Order of two Bloch levels at Γ in a hexagonal lattice with space group P6̄c2

A particle in the infinite continuum has H = −∇² + V, with

V = 0.2 C₁ − 0.1 C₂ − 0.1 C₃
C₁ = cos x + cos y + cos(x − y)
C₂ = sin 2x − sin 2y − sin(2x − 2y)
C₃ = [sin(2x − y) − sin(x − 2y) − sin(x + y)] sin z

The coordinates are the phases bᵢ·r of the cell's reciprocal basis, so ∇² = ∂x² + ∂x∂y + ∂y² + 1.5∂z², with energies in units of ħ²b₁²/2m. Reciprocal vectors G = (h, j, l) have integer entries, and |G|² = h² + hj + j² + 1.5l².

At Bloch vector k = (0, 0, 0), sector A is even under (x, y, z) → (−x + y, y, −z), and odd under (x, x − y, z + π). Sector B is even under (−x + y, −x, −z + π), and odd under (−y, −x, z + π). Bound their lowest levels, E_A and E_B, and Δ = E_B − E_A.

Bounds are rounded outwards (lower ones down, upper ones up), and each term in a sum's upper bound is rounded up. Percentages, and bounds on Δ for this V, come from the printed numbers.

Term by term V ≥ −(0.2×3 + 0.1×3 + 0.1×3) = −1.2, and subdividing the cell proves V ≥ v = −0.56.

Sector A has symmetrized waves of kinetic energy 1.5, 2.5, 2.5, …, of which four are needed.

function | kinetic energy t | mean square
f₁ = cos z | 1.5 | 1/2
f₂ = [cos x + cos y + cos(x − y)] cos z | 2.5 | 3/4
f₃ = [sin 2x − sin 2y − sin(2x − 2y)] cos z | 5.5 | 3/4
f₄ = [sin(2x − y) − sin(x − 2y) − sin(x + y)] sin 2z | 9 | 3/4

C₁f₁ = f₂
C₂f₁ = f₃
C₃f₁ = (1/2) f₄
Vf₁ = 0.2 f₂ − 0.1 f₃ − 0.05 f₄

So f₁ has energy θ = 1.5, and squared couplings (after normalization) w₂ = 0.2²×(3/2) = 0.06, w₃ = 0.1²×(3/2) = 0.015 and w₄ = 0.05²×(3/2) = 0.00375. Orthogonal to f₁, H ≥ t + v ≥ 2.5 − 0.56 = 1.94. By the Schur complement, any E below 1.94 with Σ w/(t + v − E) ≤ θ − E is a lower bound. At E = 1.38 the sum is 0.06/0.56 + 0.015/3.56 + 0.00375/7.06 ≤ 0.108 + 0.005 + 0.001 = 0.114, and θ − E = 0.12, so E_A ≥ 1.38. Temple's inequality, with variance Σw = 0.07875 and the second level at least 1.94, gives 1.5 − 0.07875/0.44 ≥ 1.32. V averages 0.2 in f₂, so f₁ + u f₂ has energy (1.5 + 0.6 u + 4.05 u²)/(1 + 1.5 u²), and u = −0.16 gives E_A ≤ 1.46.

Sector B starts at t = 1.5, 2.5, 2.5, …, of which five are needed.

function | t | mean square
g₁ = sin z | 1.5 | 1/2
g₂ = [cos x + cos y + cos(x − y)] sin z | 2.5 | 3/4
g₃ = sin(2x − y) − sin(x − 2y) − sin(x + y) | 3 | 3/2
g₄ = [sin 2x − sin 2y − sin(2x − 2y)] sin z | 5.5 | 3/4
g₅ = [sin(2x − y) − sin(x − 2y) − sin(x + y)] cos 2z | 9 | 3/4

C₁g₁ = g₂
C₂g₁ = g₄
C₃g₁ = (1/2) g₃ − (1/2) g₅
Vg₁ = 0.2 g₂ − 0.05 g₃ − 0.1 g₄ + 0.05 g₅

Here θ = 1.5, and w₂ = 0.2²×(3/2) = 0.06, w₃ = 0.05²×3 = 0.0075, w₄ = 0.1²×(3/2) = 0.015 and w₅ = 0.05²×(3/2) = 0.00375. E must stay below 2.5 − 0.56 = 1.94. At E = 1.37 the sum is 0.06/0.57 + 0.0075/1.07 + 0.015/3.57 + 0.00375/7.07 ≤ 0.106 + 0.008 + 0.005 + 0.001 = 0.120, and θ − E = 0.13, so E_B ≥ 1.37. Temple's inequality, with variance Σw = 0.08625, gives 1.5 − 0.08625/0.44 ≥ 1.30. V averages 0.2 in g₂, so g₁ + u g₂ has energy (1.5 + 0.6 u + 4.05 u²)/(1 + 1.5 u²), and u = −0.16 gives E_B ≤ 1.46.

So far −0.09 ≤ Δ ≤ 0.08, which leaves the order open. Now let P project on a sector's n functions of least kinetic energy, listed above or not. Ritz's upper bound ignores the rest. Schur's lower bound keeps the couplings to them, but lowers V to −0.56 among them. Aronszajn's lowers W = V + 0.56 ≥ 0 to WP(PWP)⁻¹PW, and also bounds the second level, which Temple's inequality needs.

sector | n | Ritz (upper) | Schur | Aronszajn | Temple | (upper − best lower)/splitting | time
A | 1 | 1.500 | 1.386 | 1.403 | 1.321 | 2111% | 4 ms
A | 3 | 1.4519 | 1.4462 | 1.4464 | 1.4269 | 120% | 4 ms
A | 8 | 1.44755 | 1.44701 | 1.44701 | 1.44307 | 12% | 4 ms
A | 19 | 1.44705257 | 1.44705223 | 1.44705223 | 1.44704613 | 0.0074% | 5 ms
A | 42 | 1.44705226 | 1.44705224 | 1.44705224 | 1.44705223 | 0.00044% | 7 ms
B | 1 | 1.50 | 1.38 | 1.39 | 1.30 | 2394% | 5 ms
B | 3 | 1.452 | 1.439 | 1.439 | 1.418 | 283% | 5 ms
B | 7 | 1.44307 | 1.44240 | 1.44241 | 1.43773 | 14% | 4 ms
B | 19 | 1.44245879 | 1.44245817 | 1.44245817 | 1.44244813 | 0.013% | 6 ms
B | 45 | 1.44245821 | 1.44245819 | 1.44245819 | 1.44245811 | 0.00044% | 9 ms

Hence −0.00459407 ≤ Δ ≤ −0.00459403, and B is lower. Among all the levels at this k (uncertified), E_A is band 9 and E_B is band 8.

First-order perturbation theory gives Δ = 0, missing the splitting. Second order gives 1.5 − 0.06/1 − 0.015/4 − 0.00375/7.5 ≈ 1.43575 for A, which is provably too low, by about 246% of |Δ|. For B it gives 1.5 − 0.06/1 − 0.0075/1.5 − 0.015/4 − 0.00375/7.5 ≈ 1.43075, which is provably too low, by about 255% of |Δ|.

By Hellmann–Feynman, ⟨C⟩ is a level's slope in that term's amplitude. Every term has mean 0 in f₁ and g₁. The means in the converged states are uncertified, and the last column is proved.

term | mean in state A | in state B | Δ without the term
C₁ | −0.44 | −0.43 | [−0.00499, −0.00498]
C₂ | 0.08 | 0.08 | [−0.00462, −0.00461]
C₃ | 0.01 | 0.10 | [−0.000001, 0.000001]